Bottom of the lowest band, from local energies, in a hexagonal lattice with space group P3̄

A particle in the infinite continuum has H = −∇² + V, where

V = −0.1 C₁ + 0.1 C₂
C₁ = cos(x + z) + cos(y − z) + cos(x − y − z)
C₂ = cos(2x − y + z) + cos(x − 2y − z) + cos(x + y − z)

The coordinates are the phases bᵢ·r of the cell's reciprocal basis, so ∇² = ∂x² + ∂x∂y + ∂y² + 0.25∂z², with energies in units of ħ²b₁²/2m. Reciprocal vectors G = (h, j, l) have integer entries, and |G|² = h² + hj + j² + 0.25l². Bound the least energy E₀, which is measured from V's mean.

Bounds and percentage ranges are rounded outwards (lower limits down, upper ones up). Percentages come from the printed numbers.

Term by term V ≥ −(0.1×3 + 0.1×3) = −0.6, and subdividing the cell proves V ≥ v = −0.52. To improve on E₀ ≥ −0.52, write H = (∇ + ∇S)†·(∇ + ∇S) + ε, with S real and periodic. Here ε = V + ∇²S − |∇S|² is the local energy of exp(−S). The first term is nonnegative and annihilates exp(−S), so min ε ≤ E₀ ≤ max ε (Barta).

Build S from C₁ and C₂. Each symmetrized wave C below has −∇²C = tC, so its coefficient in ∇Cᵢ·∇Cⱼ is that in CᵢCⱼ times (tᵢ + tⱼ − t)/2.

wave | t | size at most
C₁ | 1.25 | 3
C₂ | 3.25 | 3
C₃ = cos x + cos y + cos(x − y) | 1 | 3
C₄ = cos(x + 2z) + cos(y − 2z) + cos(x − y − 2z) | 2 | 3
C₅ = cos(x − 2z) + cos(y + 2z) + cos(x − y + 2z) | 2 | 3
C₆ = cos(2x − y) + cos(x − 2y) + cos(x + y) | 3 | 3
C₇ = cos 2x + cos 2y + cos(2x − 2y) | 4 | 3
C₈ = cos(2x − y − 2z) + cos(x − 2y + 2z) + cos(x + y + 2z) | 4 | 3
C₉ = cos(2x + 2z) + cos(2y − 2z) + cos(2x − 2y − 2z) | 5 | 3
C₁₀ = cos(2x − 2z) + cos(2y + 2z) + cos(2x − 2y + 2z) | 5 | 3
C₁₁ = cos(3x − 2y) + cos(2x + y) + cos(x − 3y) | 7 | 3
C₁₂ = cos(3x − y + 2z) + cos(2x − 3y − 2z) + cos(x + 2y − 2z) | 8 | 3
C₁₃ = cos 3x + cos 3y + cos(3x − 3y) | 9 | 3
C₁₄ = cos(4x − 2y + 2z) + cos(2x − 4y − 2z) + cos(2x + 2y − 2z) | 13 | 3

C₁² = 3/2 + C₅ + C₆ + (1/2) C₉, so |∇C₁|² = 15/8 + (1/4) C₅ − (1/4) C₆ − (5/8) C₉
C₁C₂ = (1/2) C₃ + (1/2) C₄ + (1/2) C₇ + (1/2) C₁₀ + (1/2) C₁₁ + (1/2) C₁₂, so ∇C₁·∇C₂ = (7/8) C₃ + (5/8) C₄ + (1/8) C₇ − (1/8) C₁₀ − (5/8) C₁₁ − (7/8) C₁₂
C₂² = 3/2 + C₈ + C₁₃ + (1/2) C₁₄, so |∇C₂|² = 39/8 + (5/4) C₈ − (5/4) C₁₃ − (13/8) C₁₄

For S = s₁C₁ + s₂C₂, ε has mean −1.875 s₁² − 4.875 s₂², and its terms include C₁ times −0.1 − 1.25 s₁ and C₂ times 0.1 − 3.25 s₂.

The coefficients −0.08 and 2/65 would make ∇²S cancel V. Tuned for a term-by-term estimate, S = −0.08 C₁ + 0.031 C₂ gives
ε = −0.016684875 − 0.00075 C₂ + 0.00434 C₃ + 0.0031 C₄ − 0.0016 C₅ + 0.0016 C₆ + 0.00062 C₇ − 0.00120125 C₈ + 0.004 C₉ − 0.00062 C₁₀ − 0.0031 C₁₁ − 0.00434 C₁₂ + 0.00120125 C₁₃ + 0.001561625 C₁₄.
The waves add up to at most 0.08411 in size, so E₀ ≥ −0.1008.

Tuned for the true minimum, S = −0.077 C₁ + 0.029 C₂ gives
ε = −0.01521675 − 0.00375 C₁ + 0.00575 C₂ + 0.00390775 C₃ + 0.00279125 C₄ − 0.00148225 C₅ + 0.00148225 C₆ + 0.00055825 C₇ − 0.00105125 C₈ + 0.003705625 C₉ − 0.00055825 C₁₀ − 0.00279125 C₁₁ − 0.00390775 C₁₂ + 0.00105125 C₁₃ + 0.001366625 C₁₄.
Subdivision proves −0.0513 ≤ ε ≤ 0.024 everywhere.

Since min ε is concave in S, it can be maximized numerically, and then proved by subdivision. The listed waves join S in order of their terms' sizes in the last ε above. The shortfall is measured from the upper end of −0.016630 ≤ E₀ ≤ −0.016629, which Ritz's method and a Schur complement give in 446 fully symmetric functions (the ground state is positive, so it has that symmetry).

waves in S | rounded coefficients of C₁, C₂ | E₀ ≥ | relative shortfall | time
C₁ and C₂ | −0.077, 0.029 | −0.0507 | 205% | 76 ms
+ C₃, C₁₂ | −0.078, 0.030 | −0.0428 | 157% | 0.2 s
+ C₄, C₉, C₁₁ | −0.080, 0.030 | −0.0252 | 52% | 0.4 s
+ C₅, C₆, C₇, C₈, C₁₀, C₁₃, C₁₄ | −0.080, 0.031 | −0.0190 | 14% | 0.8 s
+ 14 more from the previous row's ε | −0.080, 0.031 | −0.01721 | 3.5% | 1.1 s

Add one wave to C₁ and C₂ and optimize again, for six of the twelve others. C₃ with a rounded coefficient of 0.011 gives E₀ ≥ −0.0459 (removing 14% of the shortfall), C₄ with 0.0032 gives −0.0444 (18%), C₅ with −0.0030 gives −0.0440 (20%), C₉ with 0.0018 gives −0.0473 (10%), C₁₁ with −0.00067 gives −0.0412 (28%) and C₁₂ with −0.00096 gives −0.0427 (23%).

Second-order perturbation theory gives −0.1²×(3/2)/1.25 − 0.1²×(3/2)/3.25 ≈ −0.0166154, which is provably too high, by 0.081% to 0.088% of |E₀|.